CH₃ torsion in 1,1-dichloropropene: the A–E splitting

The CH₃ group of 1,1-dichloropropene (SMILES CC=C(Cl)Cl) turns about its C–C bond. In cm⁻¹, on 2π-periodic functions,

H = −5.41 d²/dφ² + V, V = 148(1 − cos 3φ)/2 + 12(1 − cos 6φ)/2.

V was fitted to MP2/def2-TZVP energies along a relaxed scan, and F = 5.41 comes from the reduced moment of inertia; the rounded numbers define H.

H mixes the waves exp(imφ) only within a class of m modulo 3. Let E_A and E_E be the lowest levels for m ≡ 0 and m ≡ 1, and bound δ = E_E − E_A. All claims are about this model, not about experiment.

Bounds, including derived ones, are rounded outwards (lower ones down, upper ones up). Widths, ratios and the difference of two Ritz values come from the printed numbers.

With c = cos 3φ, V = 86 − 74c − 12c² ≥ 0. The positive function exp(bc) has local energy Hψ/ψ = V + 48.69(bc − b²(1 − c²)). At b = 0.84 that is 51.64434 − 33.1004c + 22.35566c², least at c = 0.740, so by Barta's inequality both levels are at least 39.39.

In plane waves the diagonal is 5.41m² + 80, and m is coupled to m ± 3 by −37 and to m ± 6 by −3. For E_E keep the 3 waves m = −2, 1, 4, whose diagonal entries are 101.64, 85.41, 166.56. The lowest eigenvector of this block is about (0.554, 0.791, 0.260), and gives E_E ≤ 47.38.

Since V ≥ 0 and E_E ≤ 47.4, on the omitted waves H − E_E is at least the diagonal matrix 5.41m² − 47.4, which is 87.85 at m = −5, 217.69 at m = 7, 298.84 at m = −8 and 493.6 at m = 10, and larger beyond. Eliminating them (a Schur complement) therefore takes at most Σₘ H_am H_mb/(5.41m² − 47.4) from the block, as a matrix in a and b. The corners lose 37²/87.85 + 3²/298.84 = 15.613 at m = −2 and 37²/217.69 + 3²/493.6 = 6.3070 at m = 4; the off-diagonal entries beside them lose 1.26 and 0.510, and the diagonal loses 0.144 at m = 1. With 40.06 subtracted from its diagonal, the lowered block has the positive pivots 45.97, 13.35, 0.15. So E_E ≥ 40.06.

Keeping more waves of least |m| in each class gives:

waves | E_A | E_E | δ | width/final δ | time
1 | ≤ 80.0 | ≤ 85.5 | no bound | – | 1 ms
3 | [41.74, 45.75] | [40.06, 47.38] | [−6, 6] | 31 | 7 ms
5 | [43.142, 43.224] | [43.50, 43.69] | [0.27, 0.55] | 0.72 | 20 ms
7 | [43.15599, 43.15680] | [43.5420, 43.5442] | [0.3852, 0.3883] | 0.0080 | 30 ms
9 | [43.1560728, 43.1560771] | [43.542285, 43.542300] | [0.386207, 0.386228] | 5.4×10⁻⁵ | 50 ms

With 1 wave the omitted floor, 48.69 at |m| = 3, is not above the rounded upper bound 80, so E_A has no Schur bound. Barta's bound misses E_A by 3.8, or 9.8 times δ, and the Schur bound overtakes it with 3 waves. The two levels' brackets separate with 5 waves. The difference of two Ritz values is no bound: with 3 waves it is 1.6. For 1,1-dichloropropene the splitting is 11.578 to 11.579 GHz, 0.0714 of the free rotor's value 5.41 cm⁻¹.

Changing one thing at a time:

change | waves | E_A | δ | lower end/0.386207
CD₃ (F = 2.77) | 13 | [32.180, 32.181] | [0.01923, 0.01924] | 0.0498
CT₃ (F = 1.89) | 15 | [26.994, 26.995] | [0.002084, 0.002085] | 0.00540
cos 6φ term dropped | 9 | [38.823, 38.824] | [0.429287, 0.429289] | 1.11
coefficient 148 lowered to 130 | 9 | [40.509, 40.510] | [0.5363, 0.5364] | 1.39
coefficient 148 raised to 170 | 11 | [46.151, 46.152] | [0.2628, 0.2629] | 0.680

Without the term in cos 6φ H is Mathieu's operator with q = 148/48.69 ≈ 3.03964. The deep-well formula 292.14·√(2/π)·q^(3/4)·exp(−4√q) gives 0.5023, which is 1.17 times the certified 0.429287.

Gaps and ratios use the printed bounds unless stated. Intermediate decimals and uncertified values are each rounded from full precision. The final splitting is the row with 9 waves.